Building a superpotential for the tanh-regularized Coulomb potential, one function at a time

In the continuum in three dimensions, H = −½∇² + V(r) in atomic units, with V(r) = −tanh(0.1r)/r. Bound the lowest level E with ℓ = 3 and with ℓ = 6 by factorizing H. Errors are relative to the binding energy.

Bounds are rounded outwards (lower ones down, upper ones up). Errors come from the printed numbers, unless stated otherwise.

For ℓ = 3 and any φ(r), let A = d/dr − 4/r + φ. On reduced radial functions H = ½A†A + L, where L = V + ½(φ′ + 8φ/r − φ²), so E ≥ inf L (Barta), as A†A ≥ 0. If the solution of Au = 0 has a finite norm and energy, it gives the upper bound ⟨L⟩. Maximizing inf L is a convex problem. Of 27 candidate terms, each step adds the one that does best and can be rounded and proved in interval arithmetic, with near ties going to the shorter formula. A few of the others, picked by rank, are compared with it, using unrounded and uncertified optima. The tables give each step's bounds, L at a few radii, and the time to round and prove the lower bound. Errors are measured from the middle of the node count's interval.

1. Alone, r/√(100 + r²) leaves an error of 2.0%. Using a constant instead would make it 2.8 times as large, and using 1/(100 + r) instead would make it 4.4 times as large. With φ = 0.22r/√(100 + r²), L = −tanh(0.1r)/r + 0.99/√(100 + r²) − 0.0242r²/(100 + r²) − 0.11r²/(100 + r²)^(3/2) ≥ −0.02724, tightest at r ≈ 21. Here u = r⁴ exp(−0.22√(100 + r²)).
2. Adding r e^(−0.0004r²) removes 75% of the error. That gain would be 83% as large with r/(2500 + r²), under 1% with 1/√r and under 1% with a constant. With φ = 0.17r/√(100 + r²) + 0.00237r e^(−0.0004r²), L = 0.010665e^(−0.0004r²) − 0.000000948r²e^(−0.0004r²) − 0.00000280845r²e^(−0.0008r²) − tanh(0.1r)/r + 0.765/√(100 + r²) − 0.0004029r²e^(−0.0004r²)/√(100 + r²) − 0.01445r²/(100 + r²) − 0.085r²/(100 + r²)^(3/2) ≥ −0.02683, tightest at r ≈ 17. Here u = r⁴ exp(2.9625e^(−0.0004r²) − 0.17√(100 + r²)).
3. Adding r e^(−0.01r²) removes 85% of the error. That gain would be 35% as large with r/√(25 + r²), under 1% with 1/√r and under 1% with a constant. With φ = 0.175r/√(100 + r²) + 0.002088r e^(−0.0004r²) − 0.00214r e^(−0.01r²), φ′ = 17.5/(100 + r²)^(3/2) + 0.0000016704(1250 − r²)e^(−0.0004r²) + 0.0000428(r² − 50)e^(−0.01r²) and L ≥ −0.026716, tightest at r ≈ 13, 21 and 29.
4. Adding r/(100 + r²) removes 39% of the error. That gain would be 78% as large with r e^(−0.1r). With φ = 0.206r/√(100 + r²) + 0.00111r e^(−0.0004r²) − 0.00191r e^(−0.01r²) − 0.277r/(100 + r²), φ′ = 20.6/(100 + r²)^(3/2) + 0.000000888(1250 − r²)e^(−0.0004r²) + 0.0000382(r² − 50)e^(−0.01r²) + 0.277(10 + r)(r − 10)/(100 + r²)² and L ≥ −0.026708, tightest at r ≈ 20 and 34.
5. Adding r/√(10000 + r²) removes 71% of the error. That gain would be 98% as large with r e^(−0.1r). With φ = 0.265r/√(100 + r²) + 0.00009r e^(−0.0004r²) − 0.0007r e^(−0.01r²) − 0.9047r/(100 + r²) − 0.0549r/√(10000 + r²), φ′ = 26.5/(100 + r²)^(3/2) + 0.000000072(1250 − r²)e^(−0.0004r²) + 0.000014(r² − 50)e^(−0.01r²) + 0.9047(10 + r)(r − 10)/(100 + r²)² − 549/(10000 + r²)^(3/2) and L ≥ −0.0266989, tightest at r ≈ 11, 19 and 32.

A validated node count gives −0.0266952294 < E < −0.0266952293.
step | lower | error | upper | error | L(9) | L(16) | L(22) | L(30) | L(40) | time
1 | −0.02724 | 2.0% | −0.026665 | 0.11% | −0.02049 | −0.02673 | −0.02721 | −0.02677 | −0.02626 | 20 ms
2 | −0.02683 | 0.50% | −0.0266923 | 0.011% | −0.02433 | −0.02680 | −0.02675 | −0.02679 | −0.02664 | 30 ms
3 | −0.026716 | 0.078% | −0.02669450 | 0.0027% | −0.026472 | −0.026706 | −0.026715 | −0.026714 | −0.026489 | 80 ms
4 | −0.026708 | 0.048% | −0.026695154 | 0.00028% | −0.026593 | −0.026693 | −0.026705 | −0.026698 | −0.026661 | 90 ms
5 | −0.0266989 | 0.014% | −0.026695211 | 0.000069% | −0.0266885 | −0.0266968 | −0.0266973 | −0.0266974 | −0.0266665 | 0.1 s

Refitting without one term multiplies the final unrounded error by 11 (r/√(100 + r²)), 1.3 (r e^(−0.0004r²)), 4.3 (r e^(−0.01r²)), 4.2 (r/(100 + r²)) and 3.3 (r/√(10000 + r²)). At step 4 the dual optimum (uncertified), the lowest-energy distribution that these terms can't rule out, puts probabilities 0.116, 0.632 and 0.252 at r ≈ 11.9, 20.3 and 34.0. Its ⟨r⟩ ≈ 22.8 and ⟨V⟩ ≈ −0.0456 compare with the true 22.7 and −0.0455.

For ℓ = 6, L = V + ½(φ′ + 14φ/r − φ²).

1. Alone, a constant leaves an error of 0.20%. Using 1/(200 + r) instead would make it 15 times as large, and using r/√(100 + r²) instead would make it 17 times as large. With φ = 0.1427, L = 0.9989/r − 0.010181645 − tanh(0.1r)/r ≥ −0.010202, tightest at r ≈ 50. Here u = r⁷ exp(−0.1427r).
2. Adding e^(−0.1r) removes 80% of the error. That gain would be 68% as large with r e^(−0.1r). With φ = 0.1425 − 0.05e^(−0.1r), L = 0.9975/r − 0.010153125 − tanh(0.1r)/r − 0.35e^(−0.1r)/r + 0.009625e^(−0.1r) − 0.00125e^(−0.2r) ≥ −0.0101853, tightest at r ≈ 35 and 62. Here u = r⁷ exp(−0.1425r − 0.5e^(−0.1r)).
3. Adding r e^(−0.1r) removes 22% of the error. That gain would be 31% as large with r e^(−0.0001r²). With φ = 0.1424 − 0.07e^(−0.1r) + 0.00052r e^(−0.1r), L = 0.9968/r − 0.01013888 − tanh(0.1r)/r − 0.49e^(−0.1r)/r + 0.017368e^(−0.1r) − 0.000100048r e^(−0.1r) − 0.00245e^(−0.2r) + 0.0000364r e^(−0.2r) − 0.0000001352r²e^(−0.2r) ≥ −0.0101844, tightest at r ≈ 32 and 56.

A validated node count gives −0.0101812108 < E < −0.0101812107.
step | lower | error | upper | error | L(20) | L(39) | L(52) | L(67) | L(90) | time
1 | −0.010202 | 0.20% | −0.0101801 | 0.011% | −0.00844 | −0.010189 | −0.010202 | −0.010198 | −0.010194 | 8 ms
2 | −0.0101853 | 0.040% | −0.010181138 | 0.00071% | −0.009568 | −0.0101836 | −0.0101841 | −0.0101850 | −0.0101802 | 30 ms
3 | −0.0101844 | 0.031% | −0.010181178 | 0.00032% | −0.009769 | −0.0101822 | −0.0101841 | −0.0101825 | −0.0101741 | 40 ms

At step 3 the dual optimum (uncertified), the lowest-energy distribution that these terms can't rule out, puts probabilities 0.166 and 0.834 at r ≈ 31.7 and 55.5. Its ⟨r⟩ ≈ 51.5 and ⟨V⟩ ≈ −0.0202 compare with the true 52.8 and −0.0202.

These factorizations alone put the excitation energy between 0.0165108 and 0.0165178.